Critical couplings of the tail 1/r⁸ with interior 2/r − 1 in four dimensions, from Birman–Schwinger traces

In the continuum in four dimensions, H = −∇² − g v(r) (ħ = 1, mass ½), with v(r) = 2/r − 1 for r < 1 and v(r) = 1/r⁸ beyond. Bound states with ℓ = 0 appear at couplings g₁ < g₂ < …. Bound the first two from the sums Tₙ = Σⱼ gⱼ⁻ⁿ, then repeat for ℓ = 1 and for ℓ = 2.

Bounds are rounded outwards (lower ones down, upper ones up). Percentages come from the printed numbers.

At zero energy and r < 1 the radial function is f, with f″ + 3f′/r = −g v f and f(0) = 1, and for r > 1 the decaying radial function is h/r², with h″ − h′/r = −g v h and h(∞) = 1. They match when the Jost function D(g) = f h + (f′h − f h′)/2, at r = 1, vanishes. In f = Σ(−g)ⁿfₙ and h = Σ(−g)ⁿhₙ, each order multiplies by v and then turns r^p into r^(p+2)/((p + 2)(p + 4)) inside, and r^(−p) into r^(2−p)/((p − 2)p) outside. With D = Σ(−g)ⁿdₙ:

f₁ = 2r/3 − r²/8 and h₁ = 1/(48r⁶), so at r = 1, f₁ = 13/24, f₁′ = 5/12, h₁′ = −1/8
d₁ = 3/4 + 1/12 = 5/6 ≈ 0.8333333
f₂ = r²/6 − 11r³/180 + r⁴/192 and h₂ = 1/(8064r¹²), so at r = 1, f₂ = 319/2880, f₂′ = 41/240, h₂′ = −1/672
d₂ = 113/576 + 19/384 + 1/1152 = 71/288 ≈ 0.2465278
f₃ = r³/45 − 13r⁴/1080 + 103r⁵/50400 − r⁶/9216 and h₃ = 1/(2903040r¹⁸), so at r = 1, f₃ = 58643/4838400, f₃′ = 13589/483840, h₃′ = −1/161280
d₃ = 1507/57600 + 761/69120 + 1/2016 + 1/290304 = 68353/1814400 ≈ 0.03767251
d₄ = 3439531/975421440, d₅ ≈ 0.0002233025, d₆ ≈ 0.00001021505

Decimals are shown rounded, and later steps use unrounded values. D is the determinant Π(1 − g/gⱼ) of a positive kernel, so T₁ = d₁, T₂ = d₁T₁ − 2d₂, and so on by Newton's identities:

T₂ = 25/36 − 71/144 = 29/144 ≈ 0.2013889
T₃ = 145/864 − 355/1728 + 68353/604800 = 1689/22400 ≈ 0.07540179
T₄ = 563/8960 − 2059/41472 + 68353/2177280 − 3439531/243855360 = 2477231/81285120 ≈ 0.03047582
T₅ ≈ 0.01257272, T₆ ≈ 0.005219364

Positivity means Tₙ^(−1/n) < g₁ < Tₙ₋₁/Tₙ. By Bonferroni's inequalities, the first zero of D cut off at order n is a lower bound for odd n and an upper one for even n. A validated node count gives 2.401627 < g₁ < 2.401628, and brackets give each printed bound's relative error, from the middle of that interval.

n | Tₙ^(−1/n) | Tₙ₋₁/Tₙ | zero at order n
1 | 1.20 (50%) | none | 1.20 (50%)
2 | 2.22 (7.6%) | 4.14 (72%) | none
3 | 2.367 (1.4%) | 2.68 (12%) | 2.06 (14%)
4 | 2.3933 (0.35%) | 2.475 (3.1%) | 2.59 (7.8%)
5 | 2.3994 (0.093%) | 2.424 (0.93%) | 2.389 (0.53%)
6 | 2.40102 (0.025%) | 2.4089 (0.30%) | 2.4028 (0.049%)

Four traces also define a 2×2 Ritz problem, (T₁ − gT₂)(T₃ − gT₄) = (T₂ − gT₃)², or g² − 22.58853g + 49.27927 = 0. Its roots G₁ ≈ 2.4466 and G₂ ≈ 20.142 give g₁ ≤ 2.447, 1.6 times closer than T₃/T₄, and g₂ ≤ 20.2. Taking G₂⁻⁴ ≈ 6.08×10⁻⁶ out of T₄ raises that trace's bound from 2.39337 to g₁ ≥ 2.39349, which removes 1.5% of its error. Taking G₁⁻² ≈ 0.16706 out of T₂ gives g₂ ≥ 5.39, which is 24% below the node count's g₂ ≈ 7.1161.

For ℓ = 1, the divisors are (p + 2)(p + 6) and (p − 2)(p + 2), and D = f h + (f′h − f h′)/4:
f₁ = 2r/5 − r²/12 and h₁ = 1/(60r⁶), so at r = 1, f₁ = 19/60, f₁′ = 7/30, h₁′ = −1/10
d₁ = 3/8 + 1/24 = 5/12 ≈ 0.4166667
f₂ = r²/15 − 17r³/630 + r⁴/384 and h₂ = 1/(11520r¹²), so at r = 1, f₂ = 341/8064, f₂′ = 211/3360, h₂′ = −1/960
d₂ = 167/2880 + 17/1200 + 1/2880 = 29/400 = 0.0725
f₃ = 2r³/315 − 19r⁴/5040 + 649r⁵/907200 − r⁶/23040 and h₃ = 1/(4561920r¹⁸), so at r = 1, f₃ = 3371/1036800, f₃′ = 5287/725760, h₃′ = −1/253440
d₃ = 909/179200 + 9791/4838400 + 53/460800 + 1/829440 = 104689/14515200 ≈ 0.007212370
d₄ = 255167/541900800
T₂ = 25/144 − 29/200 = 103/3600 ≈ 0.02861111
T₃ = 103/8640 − 29/960 + 104689/4838400 = 1801/537600 ≈ 0.003350074
T₄ = 1801/1290240 − 2987/1440000 + 104689/34836480 − 255167/135475200 ≈ 0.0004432171
Then g² − 60.92480g + 395.9493 = 0, so 6.89 ≤ g₁ ≤ 7.40 and, from T₃, 10.4 ≤ g₂ ≤ 53.6.

For ℓ = 2, the divisors are (p + 2)(p + 8) and (p − 2)(p + 4), and D = f h + (f′h − f h′)/6:
f₁ = 2r/7 − r²/16 and h₁ = 1/(72r⁶), so at r = 1, f₁ = 25/112, f₁′ = 9/56, h₁′ = −1/12
d₁ = 1/4 + 1/36 = 5/18 ≈ 0.2777778
f₂ = r²/28 − 23r³/1512 + r⁴/640 and h₂ = 1/(15552r¹²), so at r = 1, f₂ = 2669/120960, f₂′ = 323/10080, h₂′ = −1/1296
d₂ = 221/8064 + 53/8064 + 1/5184 = 155/4536 ≈ 0.03417108
f₃ = r³/378 − 5r⁴/3024 + 1109r⁵/3326400 − r⁶/46080 and h₃ = 1/(6718464r¹⁸), so at r = 1, f₃ = 69389/53222400, f₃′ = 1691/591360, h₃′ = −1/373248
d₃ = 4307/2419200 + 187/272160 + 13/290304 + 1/1679616 = 52757/20995200 ≈ 0.002512812
d₄ ≈ 0.0001255497
T₂ = 25/324 − 155/2268 = 5/567 ≈ 0.008818342
T₃ = 25/10206 − 775/81648 + 52757/6998400 = 24299/48988800 ≈ 0.0004960113
T₄ ≈ 0.0001377809259 − 0.0003013322384 + 0.0006980034590 − 0.0005021989422 ≈ 0.00003225320
Then g² − 119.4301g + 1563.266 = 0, so 13.27 ≤ g₁ ≤ 15.0 and, from T₃, 17.1 ≤ g₂ ≤ 104.5.

In these two cases node counts give g₁ ≈ 6.9996 and 13.696, and g₂ ≈ 14.423 and 23.873, so g₂/g₁ goes from 2.96 to 2.06 and 1.74. Bargmann's 1/T₁ now falls short of g₁ by 66% and 74%, and T₂^(−1/2) by 16% and 22%. These intervals don't order the second ℓ = 0 level and the first ℓ = 2 level, which the node count puts at g ≈ 7.1161 and 13.696.